A moment hierarchy for spins 3/2 on a 10-site fragment of the triangular lattice

All 10 sites have spin s = 3/2. H = Σ J Sᵢ·Sⱼ over 18 bonds:
J = 1 on 1–2, 1–5, 2–3, 2–5, 2–6, 3–4, 3–6, 3–7, 4–7, 5–6, 5–8, 6–7, 6–8, 6–9, 7–9, 8–9, 8–10, 9–10
It has 1,048,576 states and 6 site symmetries. Enclose its ground-state energy E₀.

Bounds are rounded outwards (lower ones down, upper ones up). Gaps and percentages come from the printed bounds.

Luttinger–Tisza. As a matrix, J + diag(μ) ⪰ 0 for μ = 1 on {1,4,10}, 2 on {2,3,5,7,8,9} and 3 on {6}. Then H + ½Σ μSᵢ² is a sum of squares, and E₀ ≥ −½Σ μ s(s+1) = −½(3×1×3.75 + 6×2×3.75 + 3×3.75) ≥ −33.750. With s² instead, unentangled states have ⟨H⟩ ≥ −20.250.

Or split H into solvable pieces and their symmetry images, and add up the minima. S(A) sums the spins on the sites A:
  0.5 S(1,2,5)² ≥ 0.5×(1/2)×(3/2) = 0.375; likewise S(3,4,7)² and S(8,9,10)²
  0.5 S(2,3,6)² ≥ 0.5×(1/2)×(3/2) = 0.375; likewise S(5,6,8)² and S(6,7,9)²
Subtract the squares' s(s+1) terms, 9×3.75 = 33.75. So E₀ ≥ 3×0.375 + 3×0.375 − 33.75 = −31.5. Luttinger–Tisza's optimum would make 0.5 S(1,2,5)² ≈ 0.00, below its minimum.

From above, couple spins of sizes a and b to c (a ⊗ b → c), step by step. In a coupled state Sᵢ acts as gᵢS(A) (projection theorem), with g = 1 at first. Joining A to B adds the energy K times the product S(A)·S(B), where K = Σ J gᵢgⱼ over the bonds between them:
  Align S(1,4,10) to 9/2: g = 1/3.
  Align S(2,7,8) to 9/2: g = 1/3.
  Align S(3,5,9) to 9/2: g = 1/3.
  S(2,7,8) with S(3,5,9), 9/2 ⊗ 9/2 → 5: product (30 − 24.75 − 24.75)/2 = −9.75, K = 6×1×(1/3)×(1/3) = 2/3, energy −6.5; g scales by 1/2 and 1/2.
  S(2,3,5,7,8,9) with S₆, 5 ⊗ 3/2 → 7/2: product (15.75 − 30 − 3.75)/2 = −9, K = 6×1×(1/6) = 1, energy −9; g scales by (30 − 9)/15.75 = 4/3 and −1/3.
  S(1,4,10) with S(2,3,5…9), 9/2 ⊗ 7/2 → 1: product (2 − 24.75 − 15.75)/2 = −19.25, K = 6×1×(2/9)×(1/3) = 4/9, energy −77/9.
So E₀ ≤ −6.5 − 9 − 77/9 = −433/18, with S = 1.

Matrix-product states of spin 1 keeping 10, 30, 100 and 155 multiplets (2 s) certify E₀ ≤ −25.937, −26.262, −26.324 and −26.325. From below, minimize ⟨H⟩ over moments that obey ⟨O†O⟩ ≥ 0 for O in a growing span of operators, and two commutator conditions that any ground state meets. Quadratics are Sᵢ·Sⱼ, Sᵢ×Sⱼ and the symmetric traceless tensors SᵢᵃSⱼᵇ (also with i = j). Gaps are relative to the best trial energy, −26.325:
  the identity and the 10 spins, which is Luttinger–Tisza with the best μ (10 moments, <0.1 s): E₀ ≥ −33.750, gap 28%
  + quadratics on the 18 bonds (104 moments, <0.1 s): E₀ ≥ −28.018, gap 6.4%
  + quadratics on 36 pairs within distance 2 (187 moments, 0.2 s): E₀ ≥ −27.643, gap 5.0%
  + quadratics on all 45 pairs (200 moments, 0.2 s): E₀ ≥ −27.552, gap 4.7%
  + ⟨[H, Sᵢ·Sⱼ×Sₖ]⟩ = 0 (200 moments, 0.2 s): E₀ ≥ −27.495, gap 4.4%
  + ⟨[O†, [H, O]]⟩ ≥ 0 (200 moments, 0.7 s): E₀ ≥ −27.321, gap 3.8%
  + Sᵢ(Sⱼ·Sₖ) and Sᵢ·Sⱼ×Sₖ on connected sites (1139 moments, 2 s): E₀ ≥ −26.795, gap 1.8%
So −2.6795 ≤ E₀/10 ≤ −2.6325. Entanglement gains at least −20.25 + 26.325 = 6.075, and the enclosure's width, 0.47, is 7.7% of that.

The quadratics gain 6.198 in reaching −27.552. That bound falls to −28.292 (12% of the gain lost) without Sᵢ·Sⱼ, falls to −32.224 (75% of the gain lost) without Sᵢ×Sⱼ and falls to −27.587 (under 1% of the gain lost) without the tensors.

Uncertified mean ⟨Sᵢ·Sⱼ⟩ in the last relaxation (trial state in brackets), for 36 of the 45 pairs:
  distance 1: −2.10 (−1.87) on 6 pairs like 1–2, −1.67 (−1.54) on 3 pairs like 2–3, −0.54 (−0.95) on 3 pairs like 2–5, −1.27 (−1.28) on 6 pairs like 2–6
  distance 2: 0.10 (−0.42) on 6 pairs like 1–3, 1.49 (1.76) on 3 pairs like 1–6, 1.19 (1.56) on 6 pairs like 2–7
  distance 3: 0.30 (1.10) on 3 pairs like 1–4
The pieces' gap of 20% arises as the trial state's unrounded correlations give 0.5 S(1,2,5)² ≈ 0.94 against 0.375 and 0.5 S(2,3,6)² ≈ 1.5 against 0.375.

With ⟨H⟩ at most the trial energy, quadratics and commutators certify that in any ground state ⟨Sᵢ·Sⱼ⟩, averaged over the 3 pairs like 2–5, is in [−1.82, 0.98], which leaves its sign open. Likewise S(S+1) ≤ 8, so the total spin is at most 2.